Slicing a valley into transverse oscillators

(a) A particle in two dimensions has H = −∇² + V with V = x⁴ + 3x³ + (x²/2 + 2)²y² (ħ²/2m = 1). E₀ is its lowest energy. Bound E₀ from below by solving for y at fixed x, and from above by a trial state.
(b) As in (a), with V = x⁴ + 3x³ + (x² + 2)²y².
(c) As in (a), with V = x⁴ + 3x³ + (3x² + 2)²y².

Bounds are rounded outwards (lower ones down, upper ones up). Gaps and percentages come from the rounded numbers as printed.

(a) At fixed x the y oscillator has energy at least x²/2 + 2. So E₀ is at least the lowest level of a particle on the line, for which now V = x⁴ + 3x³ + x²/2 + 2. For real W(x), integrating ‖ψ′ + Wψ‖² by parts gives H = A†A + U, with A = d/dx + W and U = V + W′ − W². As A†A ≥ 0, E₀ ≥ inf U, and a number lies under U if the difference can be written with no negative term.

With W = ax², U = (1 − a²)x⁴ + 3x³ + x²/2 + 2ax + 2, and inf U is largest near a = −0.101. For W = −x²/6,
  W′ = −x/3 and W² = x⁴/36
  U = 35x⁴/36 + 3x³ + x²/2 − x/3 + 2
  U + 25/6 = 35x⁴/36 + 3x³ + x²/2 − x/3 + 37/6 = (35/36)(x² + 54x/35 − 7/5)² + (286/315)(x + 609/286)² + 743/5148 ≥ 0
so E₀ ≥ −25/6 > −4.17.

With W = bx² + a, U = (1 − b²)x⁴ + 3x³ + (1/2 − 2ab)x² + 2bx + 2 − a², and inf U is largest near a = 2.00 and b = −0.512. For W = 2 − x²/2,
  W′ = −x and W² = x⁴/4 − 2x² + 4
  U = 3x⁴/4 + 3x³ + 5x²/2 − x − 2
  U + 25/12 = 3x⁴/4 + 3x³ + 5x²/2 − x + 1/12 = (3/4)(x² + 2x − 1/3)² ≥ 0
so E₀ ≥ −25/12 > −2.09.

Upper bound, in the plane. Under ψ², let x and y be independent Gaussians with variances α and β, and means x₀ and 0. The Gaussian has ⟨H⟩ = 1/(4α) + 1/(4β) + x₀⁴ + 3x₀³ + 6x₀²α + 9x₀α + 3α² + β(x₀⁴/4 + 3x₀²α/2 + 2x₀² + 3α²/4 + 2α + 4), and α = 1/6, β = 1/8 and x₀ = −2 give E₀ ≤ 3/2 + 2 − 83/12 + 833/384 = −479/384 < −1.24.

So −2.09 ≤ E₀ ≤ −1.24, a gap of 12% of the zero-point energy (7.13). Numerically (uncertified) E₀ ≈ −1.414. On the same scale the lower bounds −4.17 and −2.09 miss it by 39% and 9.5%, and the upper by 2.4%. The problem on the line has its level near −1.437, so slicing causes 3.4% of the best lower bound's miss.

(b) At fixed x the y oscillator has energy at least x² + 2. So E₀ is at least the lowest level of a particle on the line, for which now V = x⁴ + 3x³ + x² + 2.

With W = ax², U = (1 − a²)x⁴ + 3x³ + x² + 2ax + 2, and inf U is largest near a = −0.122. For W = −x²/5,
  W′ = −2x/5 and W² = x⁴/25
  U = 24x⁴/25 + 3x³ + x² − 2x/5 + 2
  U + 2 = 24x⁴/25 + 3x³ + x² − 2x/5 + 4 = (24/25)(x² + 25x/16 − 13/12)² + (589/800)(x + 60/31)² + 268/2325 ≥ 0
so E₀ ≥ −2.

With W = bx² + a, U = (1 − b²)x⁴ + 3x³ + (1 − 2ab)x² + 2bx + 2 − a², and inf U is largest near a = 1.49 and b = −0.463. For W = 3/2 − x²/2,
  W′ = −x and W² = x⁴/4 − 3x²/2 + 9/4
  U = 3x⁴/4 + 3x³ + 5x²/2 − x − 1/4
  U + 1/3 = 3x⁴/4 + 3x³ + 5x²/2 − x + 1/12 = (3/4)(x² + 2x − 1/3)² ≥ 0
so E₀ ≥ −1/3 > −0.34.

With W = kx² + bx + a, U = (1 − k²)x⁴ + (3 − 2bk)x³ + (−2ak − b² + 1)x² + (2k − 2ab)x − a² + b + 2, and inf U is largest near a = 0.648, b = −1.34 and k = −0.933. For W = −15x²/16 − 11x/8 + 5/8,
  W′ = −15x/8 − 11/8 and W² = 225x⁴/256 + 165x³/64 + 23x²/32 − 55x/32 + 25/64
  U = 31x⁴/256 + 27x³/64 + 9x²/32 − 5x/32 + 15/64
  U − 1/5 = (31/256)(x² + 54x/31 − 2/5)² + (1/384)(x + 12/5)² + 481x²/59520 ≥ 0
so E₀ ≥ 1/5 = 0.2.

Upper bound, in the plane. The Gaussian has ⟨H⟩ = 1/(4α) + 1/(4β) + x₀⁴ + 3x₀³ + 6x₀²α + 9x₀α + 3α² + β(x₀⁴ + 6x₀²α + 4x₀² + 3α² + 4α + 4), and α = 1/5, β = 1/10 and x₀ = −9/5 give E₀ ≤ 5/4 + 5/2 − 3894/625 + 10083/3125 = 9327/12500 < 0.75.

So 0.20 ≤ E₀ ≤ 0.75, a gap of 6.2% of the zero-point energy (8.93). Numerically (uncertified) E₀ ≈ 0.389. On the same scale the lower bounds −2.00, −0.34 and 0.20 miss it by 27%, 8.2% and 2.1%, and the upper by 4.0%. The problem on the line has its level near 0.344, so slicing causes 24% of the best lower bound's miss.

(c) At fixed x the y oscillator has energy at least 3x² + 2. So E₀ is at least the lowest level of a particle on the line, for which now V = x⁴ + 3x³ + 3x² + 2.

With W = ax, U = x⁴ + 3x³ + (3 − a²)x² + a + 2, and inf U is largest near a = 0.866. For W = 4x/5,
  W′ = 4/5 and W² = 16x²/25
  U = x⁴ + 3x³ + 59x²/25 + 14/5
  U − 14/5 = x⁴ + 3x³ + 59x²/25 = x²(x + 3/2)² + 11x²/100 ≥ 0
so E₀ ≥ 14/5 = 2.8.

With W = kx² + bx + a, U = (1 − k²)x⁴ + (3 − 2bk)x³ + (−2ak − b² + 3)x² + (2k − 2ab)x − a² + b + 2, and inf U is largest near a = 0.436, b = 1.41 and k = 0.414. For W = x²/2 + 3x/2 + 1/2,
  W′ = x + 3/2 and W² = x⁴/4 + 3x³/2 + 11x²/4 + 3x/2 + 1/4
  U = 3x⁴/4 + 3x³/2 + x²/4 − x/2 + 13/4
  U − 19/6 = 3x⁴/4 + 3x³/2 + x²/4 − x/2 + 1/12 = (3/4)(x² + x − 1/3)² ≥ 0
so E₀ ≥ 19/6 > 3.16.

Upper bound, in the plane. The Gaussian has ⟨H⟩ = 1/(4α) + 1/(4β) + x₀⁴ + 3x₀³ + 6x₀²α + 9x₀α + 3α² + β(9x₀⁴ + 54x₀²α + 12x₀² + 27α² + 12α + 4), and α = 1/4, β = 1/8 and x₀ = −1/4 give E₀ ≤ 1 + 2 − 83/256 + 2641/2048 = 8121/2048 < 3.97.

So 3.16 ≤ E₀ ≤ 3.97, a gap of 6.7% of the zero-point energy (12.1). Numerically (uncertified) E₀ ≈ 3.550. On the same scale the lower bounds 2.80 and 3.16 miss it by 6.2% and 3.2%, and the upper by 3.5%. The problem on the line has its level near 3.469, so slicing causes 21% of the best lower bound's miss.